Casimir bounds for Mn₆ as a square bipyramid

All 6 sites are Mn²⁺ (s = 5/2). H = Σ J Sᵢ·Sⱼ over 12 bonds (model values, cm⁻¹):
J = 6 on 1–5, 1–6, 2–5, 2–6, 3–5, 3–6, 4–5, 4–6
J = 3 on 1–2, 1–4, 2–3, 3–4
Bound E₀, the lowest of its 46,656 energies, by splitting H into solvable pieces.

Bounds are rounded outwards (lower ones down, upper ones up). Gaps come from the printed bounds.

If H is a sum of pieces, E₀ is at least the sum of their lowest eigenvalues. S(A) sums the spins on the sites A, so S(A)² = Σ s(s+1) + 2Σ Sᵢ·Sⱼ. Two such spins of sizes a and b, coupled to c (written a ⊗ b → c), have S(A)·S(B) = [c(c+1) − a(a+1) − b(b+1)]/2. Images are under the 16 symmetries generated by (2 4), (5 6) and (1 2)(3 4).

Minimizing each bond, E₀ ≥ −4×3×(5/2)×(5/2 + 1) − 8×6×(5/2)×(5/2 + 1) = −525. That would need S₁·S(2,4,5,6) = −4×8.75 = −35, below its minimum −27.5.

A star is a site with some of its neighbours. A linear program shares the couplings among stars:
  1.5 S₁·S(2,4,5,6) ≥ −1.5×(5/2)×(10 + 1) = −41.25; likewise S₂·S(1,3,5,6), S₃·S(2,4,5,6) and S₄·S(1,3,5,6)
  4.5 S₅·S(1,2,3,4) ≥ −4.5×(5/2)×(10 + 1) = −123.75; likewise S₆·S(1,2,3,4)
Pairs in several pieces get their full J: 2×1.5 = 3 on 1–2; 4.5 + 1.5 = 6 on 1–5 (and pairs equivalent by symmetry). So E₀ ≥ −4×41.25 − 2×123.75 = −412.5. No weights do better: ⟨Sᵢ·Sⱼ⟩ = −6.875 on 1–2, 1–4, 1–5, 1–6, 2–3, 2–5, 2–6, 3–4, 3–5, 3–6, 4–5, 4–6 obeys all such inequalities at this energy. But it makes S(1,2,5)² = 26.25 + 2×(−3×6.875) = −15, below its minimum 0.75.

Adding triangles:
  3 S₅·S(1,2,3,4) ≥ −3×(5/2)×(10 + 1) = −82.5; likewise S₆·S(1,2,3,4)
  0.75 S(1,2,5)² ≥ 0.75×(1/2)×(3/2) = 0.5625 [8 images]
Pairs in several pieces get their full J: 2×1.5 = 3 on 1–2; 3 + 2×1.5 = 6 on 1–5 (and pairs equivalent by symmetry). Subtract the squares' s(s+1) terms, 18×8.75 = 157.5. So E₀ ≥ −2×82.5 + 8×0.5625 − 157.5 = −318. Bicliques such as S(1,3)·S(2,4,5,6) gain nothing.

S(A)², S(B)² and S(A)·S(B) commute, so mixed pieces are solvable too, bonded or not:
  6 S₅·S(1,2,3,4) + 0.75 S(1,2,3,4)² is least at 5/2 ⊗ 10 → 15/2: 6×(−27.5) + 0.75×110 = −82.5 [2 images]
  −3 S₁·S₃ ≥ −3×(5/2)×(5/2) = −18.75; likewise S₂·S₄
Pairs in several pieces get their full J: 2×1.5 = 3 on 1–2; 2×1.5 − 3 = 0 on 1–3 (and pairs equivalent by symmetry). Subtract the squares' s(s+1) terms, 6×8.75 = 52.5. So E₀ ≥ −2×82.5 − 2×18.75 − 52.5 = −255.

Any state's mean energy bounds E₀ from above. A collinear state with 5, 6 down frustrates 1–2, 1–4, 2–3, 3–4 and gives −8×37.5 + 4×18.75 = −225. In a coupled state Sᵢ acts as gᵢS(A) (projection theorem), with g = 1 at first. Joining A to B adds the energy K times the product S(A)·S(B), where K = Σ J gᵢgⱼ over the bonds between them:
  Align S(1,2,3,4) to 10: g = 1/4, inner bonds 4×3×6.25 = 75.
  Align S(5,6) to 5: g = 1/2.
  S(1,2,3,4) with S(5,6), 10 ⊗ 5 → 5: product (30 − 110 − 30)/2 = −55, K = 8×6×(1/4)×(1/2) = 6, energy −330.
So E₀ ≤ 75 − 330 = −255, with S = 5.

method | certified E₀ | relative gap to −255.00
12 bonds | ≥ −525.00 | 106%
+ 66 stars | ≥ −412.50 | 62%
+ 8 triangles | ≥ −318.00 | 25%
+ 30 bicliques | ≥ −318.00 | 25%
4 pieces as above | ≥ −255.00 | 0
SDP, ⟨O†O⟩ ≥ 0 for O linear in the spins (4 moments, <0.1 s) | ≥ −315.01 | 24%
SDP, O quadratic (24 moments, <0.1 s) | ≥ −255.38 | 0.15%
collinear | ≤ −225.00 | 12%
coupled | ≤ −255.00 | 0

The bounds meet: E₀ = −255 cm⁻¹ exactly, and the coupled state minimizes every piece of the last split at once.